Temple's bound with a proved gap for a 16-site piece of the square lattice in the Hubbard model

The sites, with one orbital each, lie on a square grid:

 1   2   3   4   5
 6   7       8   9  10  11
                12  13  14
                15  16

The 20 nearest-neighbour bonds are 1–2–3–4–5, 6–7, 8–9–10–11, 12–13–14, 15–16, 1–6, 2–7, 4–8, 5–9, 9–12, 10–13, 11–14, 12–15 and 13–16. The Hamiltonian is H = −t Σ hᵢⱼ + U Σ nᵢ↑nᵢ↓, where hᵢⱼ = Σσ (c†ᵢσ cⱼσ + h.c.) hops along a bond. Here t = 1 and U = 4, so energies are in units of t.

With four electrons and total spin 0, this finite lattice model has 5,440 multiplets, with energies E₀ ≤ E₁ ≤ …. We bound E₀ from both sides, using only products of the Hamiltonian with vectors.

Bounds are rounded outwards: lower ones (including Temple's ρ) down, and upper ones (the mean energies) up. Differences and percentages come from the printed numbers.

Temple's inequality says that a state with mean energy m and variance σ² gives E₀ ≥ m − σ²/(ρ − m), provided that m < ρ ≤ E₁. It follows from ⟨(H − E₀)(H − ρ)⟩ ≥ 0. A Ritz value for E₁ is an upper bound, so it can't serve as ρ. But the repulsion is positive, so no level Eⱼ falls as U grows, and at U = 0 all are known. The one-electron levels are ±2.8180, ±2.2395, ±1.9552, ±1.4142, ±1.0366, ±0.3830 and 0 (four times). Listing their occupations from the lowest up, the free singlets begin:

level | occupations | energy
E₀ | 22 | −10.1150
E₁ | 211 | −9.8307
E₂ | 202 | −9.5464
E₃ | 2101 | −9.2897
E₄ | 121 | −9.2522
E₅ | 2011 | −9.0054

The free E₁ gives ρ = −9.831, but at U = 4 the best trial state has m = −9.4804104, which is above it. So start from E₃ ≥ −9.290 and raise U in steps, with the start and the steps planned from the numerical low spectrum up to the final U. Eⱼ ≥ x means that at most j levels lie below x, so finding i of them in a window under x leaves at most j − i below the window, there and at all larger U. Residuals verify each value to 10⁻⁴ (0.05 s in all, without the planning).

U | known | eigenvalues found below that | conclusion
0.85 | E₃ ≥ −9.290 | −9.2952 | E₂ ≥ −9.296
2.1 | E₂ ≥ −9.296 | −9.3021 | E₁ ≥ −9.303

So ρ = −9.303 is valid at U = 4, whereas such a chain from E₂ is estimated to end near −9.56. The trial states are Lanczos vectors grown from the free ground singlet, which has Σ⟨nᵢ↑nᵢ↓⟩ = 2×0.0161 + 0.0532 + 0.0186 + 0.0199 + 2×0.0066 + 0.0102 + 0.0354 + 2×0.0236 + 2×0.0032 + 0.0511 + 2×0.0049 = 0.2972, and so m ≈ −10.1150 + 4×0.2972. The tridiagonal matrix begins with −8.93, −0.22, 0.97, 4.69, 0.36 on its diagonal and 1.99, 3.30, 6.77, 5.66 beside it. Lehmann's bound is Temple's for the vector of the same Krylov space that makes it highest. Widths are shares of the 0.555 that m gains in all.

Lanczos steps | m ≥ E₀ | σ² | ρ − m | Temple | width | Lehmann | width
0 | −8.925 | 3.94 | −0.378 | no bound | – | no bound | –
1 | −9.3572 | 0.490 | 0.0542 | −18.4 | 1629% | −17.9 | 1539%
2 | −9.4098 | 0.257 | 0.1068 | −11.82 | 434% | −11.04 | 294%
3 | −9.437 | 0.0951 | 0.134 | −10.15 | 128% | −9.90 | 83%
4 | −9.452 | 0.0726 | 0.149 | −9.94 | 88% | −9.68 | 41%
6 | −9.469 | 0.0277 | 0.166 | −9.64 | 31% | −9.534 | 12%
8 | −9.477 | 0.00875 | 0.174 | −9.528 | 9.2% | −9.499 | 4.0%
10 | −9.4792 | 0.00265 | 0.1762 | −9.495 | 2.8% | −9.4857 | 1.2%
12 | −9.47989 | 0.00121 | 0.17689 | −9.4868 | 1.2% | −9.4823 | 0.43%
15 | −9.48031 | 0.000392 | 0.17731 | −9.4826 | 0.41% | −9.48095 | 0.12%
20 | −9.4804104 | 0.00001022 | 0.1774104 | −9.480469 | 0.011% | −9.480438 | 0.0050%

Taking E₀ ≈ −9.4804104, after six steps the upper bound is off by 0.011 and Temple's by 0.16. The inequality allows the admixed states to sit at ρ, 0.177 above E₀, while their typical excitation energy σ²/(m − E₀) is 0.0277/0.011 ≈ 2.5. The numerical E₁ ≈ −9.045 in place of ρ would narrow Temple's last bracket by a factor of 2.45. Temple's last bound is −9.480469, and Lehmann's best gives −9.480438 ≤ E₀ ≤ −9.4804104. This singlet is nondegenerate, with the next at least 0.1774104 higher.